Anticommutation bounds for Ising bonds with mixed axes on a trivalent cage of 3 triangles, 3 pentagons and 3 hexagons

With Pauli matrices X, Y, Z on 14 sites, H is the sum of
3XᵢXⱼ on i–j = 1–6, 2–3, 4–10, 6–7, 12–13, 12–14
ZᵢZⱼ on i–j = 2–8, 8–9, 9–10, 9–11, 11–12
YᵢYⱼ on i–j = 1–2, 1–3, 3–4, 4–5, 5–6, 5–14, 7–8, 7–13, 10–11, 13–14
Bound its lowest eigenvalue E₀.

Bounds, including those on the stars' eigenvalues, are rounded outwards (lower ones down, upper ones up). Percentages come from the printed bounds.

The 21 terms alone give E₀ ≥ −6×3 − 15×1 = −33. If strings P anticommute in pairs, (Σ cP)² = Σ c². Split H into such groups, and add up their minima:
  3X₁X₆ + Y₁Y₃ ≥ −√10
  3X₂X₃ + Z₂Z₈ + Y₁Y₂ ≥ −√11
  3X₄X₁₀ + Z₉Z₁₀ + Y₁₀Y₁₁ ≥ −√11
  3X₆X₇ + Y₇Y₁₃ ≥ −√10
  3X₁₂X₁₃ + Y₁₃Y₁₄ ≥ −√10
  3X₁₂X₁₄ + Y₅Y₁₄ ≥ −√10
  Z₈Z₉ + Y₇Y₈ ≥ −√2
  the 5 terms left, one by one, ≥ −5
So E₀ ≥ −4×√10 − 2×√11 − √2 − 5×1 ≥ −25.697.

Halving some terms between two groups does better:
  3X₁X₆ + Y₁Y₃ ≥ −√10
  1.5X₂X₃ + Z₂Z₈ + Y₁Y₂ ≥ −√4.25
  1.5X₂X₃ + Y₃Y₄ ≥ −√3.25
  1.5X₄X₁₀ + Z₉Z₁₀ + 0.5Y₁₀Y₁₁ ≥ −√3.5
  1.5X₄X₁₀ + Y₄Y₅ ≥ −√3.25
  1.5X₆X₇ + Y₅Y₆ ≥ −√3.25
  1.5X₆X₇ + 0.5Y₇Y₈ ≥ −√2.5
  1.5X₁₂X₁₃ + Z₁₁Z₁₂ ≥ −√3.25
  1.5X₁₂X₁₃ + Y₇Y₁₃ ≥ −√3.25
  1.5X₁₂X₁₄ + Y₅Y₁₄ ≥ −√3.25
  1.5X₁₂X₁₄ + Y₁₃Y₁₄ ≥ −√3.25
  Z₈Z₉ + 0.5Y₇Y₈ ≥ −√1.25
  Z₉Z₁₁ + 0.5Y₁₀Y₁₁ ≥ −√1.25
So E₀ ≥ −√10 − √4.25 − 7×√3.25 − √3.5 − √2.5 − 2×√1.25 ≥ −23.532.

Or split H into stars, each with half of each of one site's bonds. Their lowest eigenvalues are at least −1.803 for {1,3,4,7,13,14}, −1.659 for {2,10}, −1.5 for {5,9}, −3.042 for {6,12} and −1.119 for {8,11}, so E₀ ≥ −25.458.

From above, take a stabilizer state with X₁X₆ = X₂X₃ = X₄X₁₀ = X₆X₇ = X₁₂X₁₃ = X₁₂X₁₄ = Z₈Z₉ = Z₉Z₁₁ = −1. The other 13 terms average 0, as each anticommutes with one of these (Z₂Z₈ with X₂X₃, Z₉Z₁₀ with X₄X₁₀, Z₁₁Z₁₂ with X₁₂X₁₃, Y₁Y₂ with X₁X₆, Y₁Y₃ with X₁X₆, Y₃Y₄ with X₂X₃, Y₄Y₅ with X₄X₁₀, Y₅Y₆ with X₁X₆, …). So E₀ ≤ −6×3 − 2×1 = −20.

A Lanczos vector on 16,384 states certifies E₀ ≤ −22.23173. Relative to that upper bound, the groups are 5.8% off, the stars 15% and the stabilizer state 10%. A moment bound minimizes ⟨H⟩ requiring only ⟨O†O⟩ ≥ 0, for O in the span of 1 and:
  the 42 single Paulis (83 moments after symmetry): no gain over −33
  the 21 terms, knowing only which anticommute (Lovász): E₀ ≥ −23.388, 5.2% off
  the terms, with their true products (205 moments): E₀ ≥ −23.388, 5.2% off
  + all strings on a site or bond (776 moments, 0.3 s): E₀ ≥ −22.619, 1.7% off
  + products of touching terms (1366 moments, 0.9 s): E₀ ≥ −22.284, 0.24% off

Uncertified means of each type of term:
term | Lovász | last relaxation | a ground state
XX | −0.852 | −0.873 | −0.877
ZZ | −0.647 | −0.652 | −0.653
YY | −0.483 | −0.331 | −0.318